Bounds on the addition energy of a 12-site piece of the triangular lattice in the extended Hubbard model

The sites, with one orbital each, lie on a triangular grid:

 1   2   3
   4   5   6
     7   8   9  10
              11  12

The 21 nearest-neighbour bonds are 1–2–3, 4–5–6, 7–8–9–10–11–12, 1–4, 2–4, 2–5, 3–5, 3–6, 4–7, 5–7, 5–8, 6–8, 6–9, 9–11 and 10–12. The Hamiltonian is H = −t Σ hᵢⱼ + U Σ nᵢ↑nᵢ↓ + V Σ (nᵢ − 1)(nⱼ − 1), where hᵢⱼ = Σσ (c†ᵢσ cⱼσ + h.c.) hops along a bond. Here t = −1, U = 8 and V = 1.5 on the bonds, so energies are in units of |t|.

E(N) is the lowest energy of this finite lattice model with N electrons and any spin. We bound Δ = E(12) + E(10) − 2E(11).

Bounds are rounded outwards (lower ones down, upper ones up). Differences and percentages come from the printed numbers.

The one-electron levels are −2.1633, −2, −1.5934, −1.2549, −1 (twice), −0.6509, 0.3107, 1, 1.7268, 2.6962 and 3.9288, so 11 free electrons leave an open shell, with three in the two orbitals at −1. The interaction alone is least for occupations such as 111111110110, 111111111110 and 111111111111, with 10, 11 and 12 electrons.

energy | N = 10 | N = 11 | N = 12 | second difference
free electrons | −16.0232 | −17.0232 | −18.0232 | 0.0000
least interaction energy | 0 | 0 | 0 | 0
best determinant found (upper bounds) | −7.831 | −6.495 | −4.621 | 0.538
Lanczos vector (upper bounds) | −9.179 | −7.916 | −5.702 | 0.951

The Lanczos vectors have spins 1, 1/2 and 0. To prove Δ > 0, lower bounds on E(10) and E(12) must add up to more than 2×(−7.916) = −15.832. For each N we minimize ⟨H⟩ over moments for which ⟨A†B⟩ is a positive semidefinite matrix and ⟨A†(Σnᵢ − N)⟩ = 0, averaging over the four permutations of the sites that preserve H, and verify the dual solution in interval arithmetic. For N = 11 every multiplet has a member with total Sᶻ = ½, so that is fixed too. Rung 0 draws A and B from 1, cᵢσ, nᵢ, nᵢ↑nᵢ↓, cᵢ↑cᵢ↓ and the spins Sᵢ, and each later rung adds a family, all together with adjoints, spin-rotated images and i ↔ j.

rung | added | most moments | seconds | E(10) ≥ | E(11) ≥ | E(12) ≥ | Δ ≥ | Δ ≤
0 | – | 467 | 0.3 | −17.307 | −17.694 | −17.422 | −18.897 | 20.507
1 | nᵢ↓cᵢ↑ on the 12 sites | 669 | 0.5 | −14.059 | −12.627 | −10.052 | −8.279 | 10.373
2 | c†ᵢσ cⱼσ′ and cᵢσ cⱼσ′ on the 21 bonds | 2665 | 10 | −11.697 | −10.486 | −7.923 | −3.788 | 6.091
3 | Sᶻᵢcⱼ↑ + S⁻ᵢcⱼ↓ on the 21 bonds | 3845 | 22 | −10.957 | −9.622 | −6.971 | −2.096 | 4.363

No rung decides the sign of Δ, which the trial states put at 0.951. The last brackets on the three energies are 1.778, 1.706 and 1.269 wide, which makes that on Δ 6.459 wide, or 679% of the trial states' |Δ|.

Rung 2 gives these bounds when it is told less about the sector.

rung 2 with | E(10) ≥ | E(11) ≥ | E(12) ≥ | Δ ≥ | Δ ≤
no condition on Sᶻ | −11.697 | −10.540 | −7.923 | −3.788 | 6.199
only ⟨Σnᵢ⟩ = N | −11.698 | −10.540 | −7.923 | −3.789 | 6.199

These are some of the last rung's uncertified moments, with the symmetry-averaged trial states' in brackets.

moment | N = 10 | N = 11 | N = 12
⟨n₁⟩ | 0.824 (0.800) | 0.923 (0.939) | 0.994 (0.994)
⟨n₂⟩ | 0.835 (0.848) | 0.914 (0.920) | 0.998 (1.006)
⟨n₃⟩ | 0.819 (0.852) | 0.905 (0.889) | 0.994 (1.014)
⟨n₅⟩ | 0.901 (0.860) | 0.958 (0.900) | 1.038 (0.979)
⟨n₆⟩ | 0.834 (0.874) | 0.908 (0.883) | 0.996 (1.010)
⟨n₉⟩ | 0.829 (0.824) | 0.908 (0.909) | 1.004 (1.001)
⟨n₁₀⟩ | 0.826 (0.786) | 0.910 (0.937) | 0.993 (0.974)
Σ⟨nᵢ↑nᵢ↓⟩ | 0.352 (0.424) | 0.535 (0.557) | 0.848 (0.739)

Around other electron numbers, rung 2 gives:

N | E(N) ≥ | E(N) ≤ | Δ ≥ | trial Δ | Δ ≤
7 | −8.533 | −7.157 | – | – | –
8 | −10.535 | −8.757 | −2.625 | 0.853 | 4.409
9 | −11.606 | −9.504 | −3.224 | 1.072 | 5.276
10 | −11.697 | −9.179 | −3.734 | 0.938 | 5.974
11 | −10.486 | −7.916 | −3.788 | 0.951 | 6.091
12 | −7.923 | −5.702 | −2.061 | 2.806 | 7.248
13 | −2.979 | −0.682 | −3.569 | 0.827 | 5.421
14 | 2.990 | 5.165 | −3.053 | 1.074 | 5.424
15 | 10.256 | 12.086 | – | – | –